An electron in a hard sphere with a square-planar field

In atomic units and without spin, H = ½p² + 30(x⁴ − 6x²y² + y⁴) in the continuum ball r < 1, with ψ = 0 at its wall. Enclose E, the lowest level with L_z ≡ 2 mod 4, odd parity in y and odd parity in z. Levels are counted within that sector.

Bounds are rounded outwards (lower ones and floors down, upper ones up). Gaps come from the printed numbers.

Split off U = 30(x⁴ − 6x²y² + y⁴), which is at least −30 in the ball. The rest separates, and local energies bound its first levels:
level | orbital (m) | at least | with U = −30
1 | 4f (2) | 24.41 | −5.59
2 | 6h (2) | 43.76 | 13.76
3 | 5f (2) | 54.25 | 24.25
4 | 8k (2) | 67.94 | 37.94
5 | 8k (6) | 67.94 | 37.94
6 | 7h (2) | 84.06 | 54.06

Try f = r³(1 − r)Y(3, 2), where Y(ℓ, m) are normalized spherical harmonics with Condon–Shortley signs, taken real and going as sin mφ.
  (x⁴ − 6x²y² + y⁴)Y(3, 2) = r⁴[−(8/33)Y(3, 2) + (16√11/429)Y(5, 2) + (4√858/429)Y(7, 6) − (0.022839)Y(7, 2)], and ⟨r⁴⟩ = 33/91.
With ⟨½p²⟩ = 55/2, E ≤ 27.5 − 240/91 ≤ 24.87, and the variance is 351.5. Temple's bound E ≥ ⟨H⟩ − variance/(ρ − ⟨H⟩) needs a floor ρ under level 2 but above ⟨H⟩, and 13.76 is too low.

To raise it, replace U by sU − 30(1 − s), so that every level rises with s. A floor ρ for one level then stays valid at larger s. There, each negative root of (H − ρ)v = μ(H − ρ)²v in a basis gives a floor ρ + 1/μ for one of the levels below (Lehmann). With 100 polynomials, and each s chosen beforehand from their Ritz values:
s | floor used | new floors, from level 1 | seconds, given the matrices
0.5 | 54.06 for level 6 | 8.37, 27.64, 38.37, 51.53, 53.15 | 0.005
0.55 | 53.15 for level 5 | 9.76, 29.01, 39.78, 52.88 | 0.005
1 | 52.88 for level 4 | 22.18, 41.31, 52.40 | 0.004
With ρ = 41.31 as the floor for level 2, the single function f gives about 24.863 − 351.5/16.45, so E ≥ 3. Three orthogonal functions, each normalized, do better:
function | row of H | row of H² | coefficient
r³(1 − r)Y(3, 2) | 24.8626, 10.0766, 3.3810 | 969.676, 1860.282, 414.372 | 50
r³(1 − r)(r − 3/4)Y(3, 2) | 10.0766, 64.8137, 2.8153 | 1860.282, 8125.475, 615.164 | −12
r⁷(1 − r)Y(7, 6) | 3.3810, 2.8153, 85.5000 | 414.372, 615.164, 12480.257 | −1
That mixture has ⟨H⟩ ≈ 59212.72/2645 ≈ 22.3867, ⟨H²⟩ ≈ 1347726.993/2645 ≈ 509.538 and variance 8.37, so 21.94 ≤ E ≤ 22.39.

Lehmann's lower bound is Temple's for the best mixture. Here it and Ritz's upper bound use polynomials in r, x, y and z that vanish at the wall, and Δ ≈ 19.1 is the distance to level 2.
degree | functions | Lehmann from 41.31 | Ritz | gap/Δ | seconds, given the matrices
4 | 1 | 3 | 25 | 1.2 | 0.004
5 | 2 | 21.92 | 22.47 | 0.029 | 0.003
6 | 4 | 21.92 | 22.39 | 0.025 | 0.003
7 | 6 | 22.01 | 22.37 | 0.019 | 0.004
8 | 10 | 22.09 | 22.24 | 0.0079 | 0.004
10 | 20 | 22.1852 | 22.1898 | 2.4e-4 | 0.004
12 | 35 | 22.1876 | 22.1891 | 7.9e-5 | 0.005
14 | 56 | 22.188712 | 22.188734 | 1.2e-6 | 0.005
17 | 100 | 22.1887304 | 22.1887319 | 7.9e-8 | 0.008
The first floor, 13.76, is below E itself.

The best function has ⟨x⁴ − 6x²y² + y⁴⟩ ≈ −0.0852 (f has −0.0879), and its largest weights are 0.9916 on Y(3, 2), 0.0045 on Y(5, 2), 0.0038 on Y(7, 6), 8.5e-5 on Y(7, 2) and 8.0e-6 on Y(11, 10) (uncertified).

Scaling the applied field:
factor | steps in s | level 2's floor before | after | lower | upper
0.1 | 1 | 40.76 | 43.55 | 24.2196 | 24.2197
0.3 | 1 | 34.76 | 43.11 | 23.8113 | 23.8114
0.7 | 2 | 22.76 | 42.13 | 22.9236 | 22.9237
1 | 3 | 13.76 | 41.31 | 22.1887 | 22.1888
1.3 | 3 | 4.76 | 40.42 | 21.3870 | 21.3871